Two-electron density-matrix bounds for HBP⁻, (10e, 9o)

The model geometry is linear, with these bond lengths in Å: B–P 1.68; B–H 1.21. H is the Coulomb Hamiltonian of 10 electrons in the 9 natural orbitals of a ¹A₁ CASSCF/def2-SVP solution, with 6 inner orbitals (4 a₁, 1 b₁, 1 b₂) kept full. This finite model is defined by its integrals in double precision, and its lower bounds say nothing about the continuum.

Orbitals (C2v labels; main atomic weights):
1 (a₁): mainly s (σ); P 3s 76%, B 2s 9%
2 (a₁): σ(B–H); H 1s 51%, B 2p 32%
3 (a₁): σ(B–P); P 3p 65%, B 2s 21%
4 (b₁), 5 (b₂): π(B–P); P 3p 62%, B 2p 38%
6 (b₁), 7 (b₂): π*(B–P); B 2p 60%, P 3p 38%
8 (a₁): σ*(B–P, B–H); B 2s 49%, P 3p 25%
9 (a₁): σ*(B–P, B–H); B 2p 41%, H 1s 35%

The determinant Φ with occupations |222220000⟩ lies at −365.8387 hartree. E is H's lowest singlet eigenvalue, in millihartree (mEh) from there, and −E will be called the correlation energy. How closely does each positivity condition bound E, and what does it forbid?

Energy bounds are rounded outwards (lower ones down, upper ones up). The gaps and percentages that follow come from the printed numbers, and are rounded down where marked ≥.

⟨H⟩ is linear in the one- and two-electron density matrices (the moments), so its minimum under conditions that every state obeys is a lower bound, here certified in interval arithmetic. The minimizing moments are called the optimum. With annihilators a, occupations n = a†a and their total N, ⟨B†B⟩ ≥ 0 for any linear combination B of monomials aa (D), a†a† (Q) or a†a (G). For aaa (T1) or a†aa (T2), the three-electron terms cancel in ⟨B†B + BB†⟩ ≥ 0. The moments are spin-invariant, and obey the sum rules ⟨X(N − 10)⟩ = ⟨XS_z⟩ = 0 for X = 1 or a†a. So the 10 electrons form 15 singlet and 30 triplet pairs, and the 8 holes 10 and 18. The 570 distinct moments fill blocks of these sizes.
operators | A₁ | A₂ | B₁ | B₂
D, Q, spin 0 | 21 | 4 | 10 | 10
D, Q, spin 1 | 12 | 4 | 10 | 10
G, spin 0 | 33 | 8 | 20 | 20
G, spin 1 | 33 | 8 | 20 | 20
T1, spin 1/2 | 80 | 40 | 60 | 60
T1, spin 3/2 | 20 | 20 | 22 | 22
T2, spin 1/2 | 245 | 120 | 182 | 182
T2, spin 3/2 | 100 | 60 | 82 | 82

H couples Φ by V = 137 mEh to a function with occupations |222111100⟩ that lies Δ = 667 above it, so those two alone reach about Δ/2 − √(V² + Δ²/4) = −27. Full CI (1,436 ¹A₁ functions) gives a state Ψ with the leading weights |222220000⟩ 0.909, |222111100⟩ 0.019, |222200200⟩ 0.015, |222022000⟩ 0.015, |221121010⟩ 0.0063, |221210110⟩ 0.0063 and occupations 1.993, 1.979, 1.969, 1.934, 1.934, 0.071, 0.071, 0.031, 0.018. Ψ proves E ≤ −97.954 and is numerically exact, so a lower bound's gap to that is its own slack. Among cheaper upper bounds, CISD (78 functions) gives −89.5, CISDT (298 functions) gives −90.9 and CISDTQ (751 functions) gives −97.58.

In the ladder, Pauli caps each spin orbital at one electron. An eigenvalue is the least value of a condition's mean square over B with coefficients of norm 1, and the last column has those below −10⁻⁵ of the next two conditions, at each optimum.
conditions | E ≥ | gap | gap over −E | seconds | eigenvalues
D | −6012 | 5914.046 | 6038% | 0.2 | Q −3.9, G −20
D+Pauli | −3797 | 3699.046 | 3776% | 0.2 | Q −1.0, G −6.4
DQ | −644 | 546.046 | 557% | 0.2 | G −2.0, T1 −0.42
DG | −131.5 | 33.546 | 34% | 0.3 | Q −0.072, T1 −0.068
DQG | −114.62 | 16.666 | 17% | 0.3 | T1 −0.010, T2 −0.016
DQG+T1 | −104.91 | 6.956 | 7.1% | 0.8 | T2 −0.0038
DQG+T2 | −98.723 | 0.769 | 0.79% | 5.0 | –
DQG+T1+T2 | −98.723 | 0.769 | 0.79% | 5.0 | –

D alone lets orbital 1 [mainly s (σ)] hold 4.79 electrons, and Pauli closes 37% of the D gap.

The D+Pauli optimum violates Q, for example on orbital 2 [σ(B–H)]. For B = a†₂↑a†₂↓, B†B = (1−n₂↑)(1−n₂↓) = 1 − n₂↑ − n₂↓ + n₂↑n₂↓ has the mean 0.009 in Ψ, but −0.889 in that optimum. In all, Q closes 85% of the D+Pauli gap. Imposing this inequality alone gives E ≥ −3568, or 7.3% of the gain from Q.

The DQ optimum violates G, for example on orbitals 4 [π(B–P)] and 6 [π*(B–P)]. Take B₁ = a†₆↑a₄↓ and B₂ = a†₄↑a₆↓.
rounded mean of | Ψ | DQ
B₁†B₁ = n₄↓(1−n₆↑) = n₄↓ − n₄↓n₆↑ | 0.951 | 0.279
B₂†B₂ = (1−n₄↑)n₆↓ = n₆↓ − n₄↑n₆↓ | 0.020 | −0.020
B₁†B₂ = a†₄↓a₆↑a†₄↑a₆↓ = −a†₄↑a†₄↓a₆↓a₆↑ | 0.127 | 0.582
The last column's −0.020 for B₂ is already impossible, and the cross term makes it worse. For B = B₁ − B₂, ⟨B†B⟩ = 0.279 − 0.020 − 2×0.582 = −0.905, against 0.717 in Ψ. In all, G closes 97% of the DQ gap. Imposing this 2×2 block alone gives E ≥ −636, or 1.5% of the gain from G. All of G on these 2 orbitals gives E ≥ −631, or 2.5% of that gain.

The DG optimum violates Q, for example on orbitals 4, 5 [π(B–P)]. For B = a†₄↑a†₅↑, B†B = (1−n₄↑)(1−n₅↑) = 1 − n₄↑ − n₅↑ + n₄↑n₅↑ has the mean 0.004 in Ψ, but −0.006 in that optimum. In all, Q closes 50% of the DG gap. Imposing this inequality alone gives E ≥ −131.1, or 2.4% of the gain from Q. All of Q on these 2 orbitals gives E ≥ −131.1, or 2.4% of that gain.

The DQG optimum violates T1, for example on orbitals 2 [σ(B–H)], 6 [π*(B–P)] and 8, 9 [σ*(B–P, B–H)]. Take B₁ = a₈↑a₆↑a₂↑ and B₂ = a₉↑a₆↑a₂↑ (braces are anticommutators).
rounded mean of | Ψ | DQG
{B₁†, B₁} = n₂↑n₆↑n₈↑ + (1−n₂↑)(1−n₆↑)(1−n₈↑) = 1 − n₂↑ − n₆↑ − n₈↑ + n₂↑n₆↑ + n₂↑n₈↑ + n₆↑n₈↑ | 0.0080 | 0.0059
{B₂†, B₂} = n₂↑n₆↑n₉↑ + (1−n₂↑)(1−n₆↑)(1−n₉↑) | 0.0040 | 0.0011
{B₁†, B₂} = [n₂↑n₆↑ − (1−n₂↑)(1−n₆↑)]a†₈↑a₉↑ = −(1 − n₂↑ − n₆↑)a†₈↑a₉↑ | 0.0046 | 0.0048
In the last column the cross term's size exceeds the Cauchy–Schwarz limit √(0.0059×0.0011) = 0.0025. For B = B₁ − B₂, ⟨B†B + BB†⟩ = 0.0059 + 0.0011 − 2×0.0048 = −0.0026, against 0.0028 in Ψ. In all, T1 closes 58% of the DQG gap. Imposing this 2×2 block alone gives E ≥ −114.55, or 0.7% of the gain from T1. All of T1 on these 4 orbitals gives E ≥ −114.36, or 2.7% of that gain.

The DQG optimum violates T2, for example on orbitals 5 [π(B–P)] and 6, 7 [π*(B–P)]. Take B₁ = a†₆↓a₇↑a₅↓ and B₂ = a†₆↑a₇↑a₅↑.
rounded mean of | Ψ | DQG
{B₁†, B₁} = n₅↓(1−n₆↓)n₇↑ + (1−n₅↓)n₆↓(1−n₇↑) = n₆↓ − n₅↓n₆↓ + n₅↓n₇↑ − n₆↓n₇↑ | 0.0117 | 0.0052
{B₂†, B₂} = n₅↑(1−n₆↑)n₇↑ + (1−n₅↑)n₆↑(1−n₇↑) | 0.0064 | 0.0046
{B₁†, B₂} = −[n₇↑ + (1−n₇↑)]a†₅↓a†₆↑a₆↓a₅↑ = −a†₅↓a†₆↑a₆↓a₅↑ | −0.0031 | −0.0063
In the last column the cross term's size exceeds the Cauchy–Schwarz limit √(0.0052×0.0046) = 0.0049. For B = B₁ + B₂, ⟨B†B + BB†⟩ = 0.0052 + 0.0046 − 2×0.0063 = −0.0028, against 0.0119 in Ψ. In all, T2 closes 95% of the DQG gap. Imposing this 2×2 block alone gains next to nothing. All of T2 on these 3 orbitals gains next to nothing.

The DQG+T1 optimum violates T2, for example on orbitals 1 [mainly s (σ)], 4, 5 [π(B–P)] and 6, 7 [π*(B–P)]. Take B₁ = a†₁↓a₇↑a₆↑, B₂ = a†₅↓a₄↑a₁↑, B₃ = a†₄↓a₅↑a₁↑ and B₄ = a†₁↓a₅↑a₄↑, with {B₁†, B₂} = {B₁†, B₃} = 0.
rounded mean of | Ψ | DQG+T1
{B₁†, B₁} = (1−n₁↓)n₆↑n₇↑ + n₁↓(1−n₆↑)(1−n₇↑) = n₁↓ − n₁↓n₆↑ − n₁↓n₇↑ + n₆↑n₇↑ | 0.9315 | 0.9243
{B₂†, B₂} = n₁↑n₄↑(1−n₅↓) + (1−n₁↑)(1−n₄↑)n₅↓ | 0.0231 | 0.0256
{B₃†, B₃} = n₁↑(1−n₄↓)n₅↑ + (1−n₁↑)n₄↓(1−n₅↑) | 0.0231 | 0.0256
{B₄†, B₄} = (1−n₁↓)n₄↑n₅↑ + n₁↓(1−n₄↑)(1−n₅↑) | 0.0058 | 0.0044
{B₁†, B₄} = [(1−n₁↓) + n₁↓]a†₆↑a†₇↑a₅↑a₄↑ = a†₆↑a†₇↑a₅↑a₄↑ | −0.0467 | −0.0531
{B₂†, B₃} = −[n₁↑ + (1−n₁↑)]a†₄↑a†₄↓a₅↓a₅↑ = −a†₄↑a†₄↓a₅↓a₅↑ | −0.0032 | −0.0018
{B₂†, B₄} = [n₄↑ + (1−n₄↑)]a†₁↑a†₁↓a₅↓a₅↑ = a†₁↑a†₁↓a₅↓a₅↑ | 0.0034 | 0.0055
{B₃†, B₄} = −[n₅↑ + (1−n₅↑)]a†₁↑a†₁↓a₄↓a₄↑ = −a†₁↑a†₁↓a₄↓a₄↑ | −0.0034 | −0.0055
For B = B₁ − 3B₂ + 3B₃ + 14B₄, the last column gives ⟨B†B + BB†⟩ = 0.9243 + 9×0.0256 + 9×0.0256 + 196×0.0044 − 28×0.0531 + 18×0.0018 − 84×0.0055 − 84×0.0055 = −0.1309, against 0.6629 in Ψ. In all, T2 closes 89% of the DQG+T1 gap. Imposing this 4×4 block alone gives E ≥ −104.87, or 0.6% of the gain from T2. All of T2 on these 5 orbitals gives E ≥ −104.84, or 1.1% of that gain.

The optima's moments, here and above, are uncertified. In this selection, n with no arrow counts both spins, and S is an orbital's spin.
rounded mean of | Ψ | DQG+T1+T2 | DQG+T1 | DQG | DQ
n₁ | 1.993 | 1.993 | 1.991 | 1.988 | 1.602
n₂ | 1.979 | 1.978 | 1.975 | 1.972 | 1.470
n₃ | 1.969 | 1.969 | 1.966 | 1.960 | 1.449
n₄, n₅ | 1.934 | 1.932 | 1.926 | 1.921 | 1.383
n₆, n₇ | 0.071 | 0.074 | 0.082 | 0.088 | 0.787
n₈ | 0.031 | 0.032 | 0.035 | 0.037 | 0.621
n₉ | 0.018 | 0.018 | 0.019 | 0.024 | 0.520
a†₆↑a†₆↓a₄↓a₄↑ | −0.127 | −0.128 | −0.131 | −0.134 | −0.582
a†₉↑a†₉↓a₂↓a₂↑ | −0.059 | −0.059 | −0.060 | −0.067 | −0.065
a†₈↑a†₈↓a₃↓a₃↑ | −0.042 | −0.042 | −0.042 | −0.033 | −0.032
S₄·S₆ | −0.016 | −0.015 | −0.018 | −0.015 | 0.453
S₃·S₈ | −0.010 | −0.010 | −0.010 | −0.009 | 0.004

So −98.723 ≤ E ≤ −97.954. CISD provably holds at least 89.5/114.62 ≥ 78.0% of the correlation energy by DQG, and 89.5/98.723 ≥ 90.6% by DQG+T1+T2.